An acceptor in a spherical valence band in an exchange field

The Luttinger parameters are γ₁ = 1 and γ₂ = γ₃ = 0.35. With spin-3/2 matrices J, in effective atomic units, H = 0.9375p² − 0.35(p·J)² − 0.2J_z − 1/r. Enclose E, the lowest level with F_z = L_z + J_z = 1/2 and even parity, in the 3D continuum.

Bounds are rounded outwards (lower ones down, upper ones up). Gaps and percentages come from the printed numbers.

The bands' inverse masses are 0.3 and 1.7. At p = 0 the states J_z = 3/2, 1/2, −1/2, −3/2 have energies −0.3, −0.1, 0.1 and 0.3, so the lowest edge is E₀ = −0.3. The kinetic energy is ½p·Gp for a 12×12 matrix G, whose symmetric choice has eigenvalues −0.4 (×4), 1.35 (×6) and 2.75 (×2). The momenta commute, so 0.7iε_abc J_c can be added to G_ab for free, which makes them 0.3 (×10) and 4.5 (×2).

The kinetic energy is at least 0.15p², and the sector's lowest Coulomb level has n = 1, so E ≥ −1/(2·0.3·1²) − 0.3 ≥ −1.9667. From above, the trial function e^(−λr) with nℓ, m, spin = 1s, 0, 1/2 has ⟨H⟩ = 0.5λ² − λ − 0.1, and λ = 1 gives E ≤ −0.6.

To prove E ≥ ε, show that H − ε has no negative eigenvalue. For a share t of the kinetic energy, write H − ε = [t(p² + λ²)/2 − 1/r] + W. The bracket is diagonal in the Sturmians, which are Coulomb functions with the common exponent λ and ⟨1/r⟩ = 1. Its entries are tλn − 1, with n = radial nodes + ℓ + 1, so only the first few are negative. W is a sum of squares ‖Xψ‖². Projecting each Xψ on a few Sturmians can only lower it, and leaves a finite matrix (Bazley–Fox).

Take t = 0.29, λ = 2.65 and ε = −1.3183, so that W = ½p·(G − 0.29)p + diag(0.0000375, 0.2000375, 0.4000375, 0.6000375). Drop the last term, which is positive. Let c₁ to c₇ be ψ's coefficients on (nℓ, m, spin) = (1s, 0, 1/2), (2s, 0, 1/2), (3s, 0, 1/2), (3d, 2, −3/2), (3d, 1, −1/2), (3d, 0, 1/2), (3d, −1, 3/2). The bracket is nonnegative on all others, and on these it gives
  −0.2315c₁² + 0.537c₂² + 1.3055c₃² + 1.3055c₄² + 1.3055c₅² + 1.3055c₆² + 1.3055c₇².
Projected on n ≤ 2, the term in p·(G − t)p adds
  0.7056(c₁ − (√3/3)c₃ + 1.138c₄ − (70√6/213)c₆ + 1.138c₇)²
  + 1.881(c₄ − 0.8539c₅ + 0.6923c₆ − 0.4861c₇)²
  + 0.03271(c₅ − 0.7269c₆ + 0.6845c₇)²
  + 0.02831(c₆ − 0.5558c₇)²
  + 0.02152(c₇)².
The sum has the diagonal 0.474, 0.537, 1.54, 4.10, 2.71, 2.71, 2.71. Eliminating c₇ down to c₁ gives the pivots 2.71, 2.08, 2.20, 3.04, 1.39, 0.537, 0.014. With no negative pivots, E ≥ −1.3183.

Now every square is projected on n ≤ N + 1 and ℓ ≤ max ℓ + 1. The upper bound is Rayleigh–Ritz's on n ≤ N, with its own λ, and both are checked in interval arithmetic.
N | max ℓ | functions | λ | t | lower | upper | gap/binding | seconds, given λ
1 | 0 | 1 | 2.4 | 0.297 | −1.16 | −0.60 | 0.78 | 0.1
2 | 1 | 2 | 2.3 | 0.295 | −1.084 | −0.60 | 0.67 | 0.1
3 | 2 | 7 | 2.3 | 0.28 | −1.050 | −0.980 | 0.097 | 0.09
5 | 4 | 21 | 2.3 | 0.27 | −1.032 | −1.0141 | 0.025 | 0.1
7 | 5 | 39 | 2.3 | 0.27 | −1.0252 | −1.0180 | 0.010 | 0.2
10 | 6 | 82 | 2.3 | 0.27 | −1.0221 | −1.01936 | 0.0038 | 0.2
14 | 7 | 134 | 2.3 | 0.27 | −1.02076 | −1.01974 | 0.0014 | 0.3
20 | 8 | 260 | 2.3 | 0.27 | −1.02020 | −1.019841 | 5.0e-4 | 0.5
28 | 10 | 468 | 2.3 | 0.27 | −1.02000 | −1.019857 | 2.0e-4 | 1
34 | 12 | 682 | 2.3 | 0.27 | −1.019938 | −1.019860 | 1.1e-4 | 2
The binding energy obeys 0.719860 ≤ E₀ − E ≤ 0.719938, and relative gaps use its lower end. The earlier lower bounds fall short of the best upper one by 132% (heaviest mass) and 41% (the worked projection).

Keeping only the lowest angular momenta, at N = 20 and the same λ, with t searched afresh:
max ℓ | its weight in ψ at N = 34 (uncertified) | lower | upper
0 | 0.7759 | −1.081 | −0.59
2 | 0.2236 | −1.02034 | −1.0185
4 | 4.3e-4 | −1.02020 | −1.019841
6 | 6.2e-8 | −1.02020 | −1.019841

The best Ritz function's moments (uncertified), with the first trial's in brackets, are ⟨1/r⟩ ≈ 1.84 (1.00), ⟨r⟩ ≈ 0.886 (1.50), ⟨p²⟩ ≈ 5.11 (1.00), ⟨J_z⟩ ≈ 0.500 (0.500) and ⟨J_z²⟩ ≈ 0.623 (0.250).

Other levels, bounded the same way:
sector | level | lower | upper | level − E ≥ | ≤
F_z = 3/2, even | 1 | −1.18263 | −1.18252 | −0.16277 | −0.16258
F_z = 3/2, odd | 1 | −0.61998 | −0.61996 | 0.39988 | 0.39998
F_z = 1/2, odd | 1 | −0.53426 | −0.53423 | 0.48560 | 0.48571

Varying the coefficient of −J_z:
coefficient of −J_z | E₀ | binding at least | at most
0 | 0 | 0.92847 | 0.92858
0.1 | −0.15 | 0.82194 | 0.82209
0.2 | −0.3 | 0.71986 | 0.71994
0.4 | −0.6 | 0.52827 | 0.52852
0.8 | −1.2 | 0.21065 | 0.21124